One electron on the bare nuclei of C₃H₅NO (SMILES N/C=C\C=O)

The 10 nuclei of C₃H₅NO are fixed by this idealized Z-matrix, in bohr and degrees:
N1
C2 N1 2.6
C3 C2 2.55 N1 131
C4 C3 2.8 C2 124 N1 0
O5 C4 2.3 C3 121 C2 175
H6 N1 1.9 C2 116 C3 −25
H7 N1 1.95 C2 114 C3 −155
H8 C2 2.05 N1 112 H6 155
H9 C3 2.05 C2 121 N1 180
H10 C4 2.1 C3 117 C2 −5
One nonrelativistic electron in ℝ³ has H = −½Δ − Σ Zᵢ/rᵢ in atomic units. We enclose the deepest levels of this ion, C₃H₅NO³⁷⁺.

Bounds are rounded outwards (lower ones down, upper ones up). Percentages come from the printed numbers.

Near a nucleus Z, the other 9 attract by Φ + U₁ + U₂ + …, where the multipole Uₗ has the angular mean square (Mₗrˡ)²/(2l+1), so M₁ is the field. Its 1s level should be near e = −Z²/2 − Φ. Distances are shown rounded, but all sums use them unrounded.
N1: Φ = 6/2.6 + 6/4.69 + 6/5.83 + 8/8.12 + 1/1.9 + 1/1.95 + 1/3.87 + 1/6.48 + 1/5.29 ≈ 7.243, so e ≈ −31.743. The fields, 0.89 from C2, 0.28 from H6, 0.27 from C3, 0.26 from H7 and 5 more, combine to M₁ = 1.26; M₂ = 0.388 and M₃ = 0.225.
C2: Φ = 7/2.6 + 6/2.55 + 6/4.73 + 8/6.78 + 2×1/3.83 + 1/2.05 + 1/4.01 + 1/5.19 ≈ 8.947, so e ≈ −26.947. The fields, 1.0 from N1, 0.92 from C3, 0.27 from C4, 0.24 from H8 and 5 more, combine to M₁ = 1.00; M₂ = 0.611 and M₃ = 0.279.
C3: Φ = 7/4.69 + 6/2.55 + 6/2.8 + 8/4.45 + 1/5.17 + 1/6.23 + 1/3.93 + 1/2.05 + 1/4.19 ≈ 9.124, so e ≈ −27.124. The fields, 0.92 from C2, 0.77 from C4, 0.40 from O5, 0.32 from N1 and 5 more, combine to M₁ = 0.921; M₂ = 0.563 and M₃ = 0.244.
C4: Φ = 7/5.83 + 6/4.73 + 6/2.8 + 8/2.3 + 1/5.40 + 1/7.64 + 1/6.53 + 1/4.11 + 1/2.1 ≈ 9.280, so e ≈ −27.280. The fields, 1.5 from O5, 0.77 from C3, 0.27 from C2, 0.23 from H10 and 5 more, combine to M₁ = 0.861; M₂ = 0.762 and M₃ = 0.361.
O5: Φ = 7/8.12 + 6/6.78 + 6/4.45 + 6/2.3 + 1/7.64 + 1/9.89 + 1/8.37 + 1/4.86 + 1/3.85 ≈ 6.523, so e ≈ −38.523. The fields, 1.1 from C4, 0.30 from C3, 0.13 from C2, 0.11 from N1 and 5 more, combine to M₁ = 1.75; M₂ = 0.579 and M₃ = 0.223.

Cutting space into disjoint balls and their exterior, with Neumann conditions, lowers every level. For a nucleus alone in a ball of radius d, the slopes of hydrogen's regular s and p solutions at Zd give floors, in units of Z²: O (d = 1.1) has its first two levels above −0.501×64 and −0.151×64; N (d = 0.8) has its first two levels above −0.503×49 and −0.181×49; C (d = 0.9) has its first two levels above −0.504×36 and −0.183×36; H (d = 0.6) has no level under −2.557. In C4's ball the others attract by at most Σ Z/(distance − 0.9) ≈ 7/4.93 + 6/3.83 + 6/1.9 + 8/1.4 + 1/4.50 + 1/6.74 + 1/5.63 + 1/3.21 + 1/1.2, which rounds up to 13.6. The exterior's potential is harmonic, so it is lowest on some ball's surface. For each ball, here are that attraction, the floors under its first two levels, and the floor under the potential on its surface.
ball | others | first | second | surface
N1 | 9.7 | −34.4 | −18.6 | −18.5
C2 | 12.8 | −31.0 | −19.4 | −19.5
C3 | 12.9 | −31.1 | −19.5 | −19.6
C4 | 13.6 | −31.8 | −20.2 | −20.3
O5 | 9.9 | −42.0 | −19.6 | −17.2
H6 (the worst H) | 12.0 | −14.6 | – | −13.7
So at most 5 levels lie under ρ = −20.3, set by C4's surface, and the ground energy is at least −42, against −722 for the united atom.

With that count, Temple's lower bound lies about σ²/(−20.3 − e) under the energy of a trial function with variance σ². A plain 1s has σ² ≈ M₁²/Z² + 9M₂²/2Z⁴ + 45M₃²/Z⁶. The factor 1 + Σ Uₗ(1/(lZ²) + r/((l+1)Z)), over l ≤ L, cancels those multipoles and gains about 9M₁²/4Z⁴ + 15M₂²/2Z⁶ + 525M₃²/8Z⁸.
N1: σ² ≈ 1.26²/49 + 0.388²/534 + 0.225²/2614 ≈ 0.033, and with every remainder bounded it is at most 0.033, costing 0.033/11.4 = 0.0029. Polarizing gains 0.0015 + 9.6×10⁻⁶ + 5.8×10⁻⁷, and leaves σ² ≤ 0.00041, 4.7×10⁻⁵, 2.3×10⁻⁵ for L = 1, 2, 3.
C2: σ² ≈ 1.00²/36 + 0.611²/288 + 0.279²/1037 ≈ 0.029, and with every remainder bounded it is at most 0.030, costing 0.030/6.65 = 0.0045. Polarizing gains 0.0017 + 6.0×10⁻⁵ + 3.0×10⁻⁶, and leaves σ² ≤ 0.0015, 0.00015, 4.2×10⁻⁵ for L = 1, 2, 3.
C3: σ² ≈ 0.921²/36 + 0.563²/288 + 0.244²/1037 ≈ 0.025, and with every remainder bounded it is at most 0.025, costing 0.025/6.82 = 0.0037. Polarizing gains 0.0015 + 5.1×10⁻⁵ + 2.3×10⁻⁶, and leaves σ² ≤ 0.0013, 0.00011, 2.9×10⁻⁵ for L = 1, 2, 3.
C4: σ² ≈ 0.861²/36 + 0.762²/288 + 0.361²/1037 ≈ 0.023, and with every remainder bounded it is at most 0.024, costing 0.024/6.98 = 0.0034. Polarizing gains 0.0013 + 9.3×10⁻⁵ + 5.1×10⁻⁶, and leaves σ² ≤ 0.0024, 0.00023, 5.3×10⁻⁵ for L = 1, 2, 3.
O5: σ² ≈ 1.75²/64 + 0.579²/910 + 0.223²/5825 ≈ 0.048, and with every remainder bounded it is at most 0.049, costing 0.049/18.2 = 0.0027. Polarizing gains 0.0017 + 9.6×10⁻⁶ + 1.9×10⁻⁷, and leaves σ² ≤ 0.00052, 3.7×10⁻⁵, 2.5×10⁻⁵ for L = 1, 2, 3.

Lehmann's method treats the 5 functions together: if (H−λ)(H−ρ) is negative on the span of m of them, m levels lie between λ and ρ. Terms between sites are bounded by Cauchy–Schwarz. This and Ritz's upper bounds take 0.6 s of interval arithmetic. The table has each level's enclosure without polarization, its widths before rounding as L grows, and the best enclosure.
level | near | L=0 | widths at L=1, 2, 3 | best | width/Φ
1 | O5 | [−38.5258, −38.5230] | 3×10⁻⁵, 2×10⁻⁶, 1×10⁻⁶ | [−38.524784, −38.524782] | 3×10⁻⁵%
2 | N1 | [−31.7462, −31.7432] | 4×10⁻⁵, 4×10⁻⁶, 2×10⁻⁶ | [−31.744776, −31.744773] | 4×10⁻⁵%
3 | C4 | [−27.2829, −27.2795] | 0.0003, 4×10⁻⁵, 1×10⁻⁵ | [−27.28092, −27.28090] | 0.0002%
4 | C3 | [−27.1274, −27.1236] | 0.0002, 2×10⁻⁵, 1×10⁻⁵ | [−27.12524, −27.12522] | 0.0002%
5 | C2 | [−26.9515, −26.9470] | 0.0002, 3×10⁻⁵, 1×10⁻⁵ | [−26.94885, −26.94883] | 0.0002%

The C levels spread over at least 0.332, from C4 up to C2. To more digits C2's e is in [−26.9470262, −26.9470261], so level 5 lies between 0.00180 and 0.00183 below it. The balls' −42 was 9.0% too low.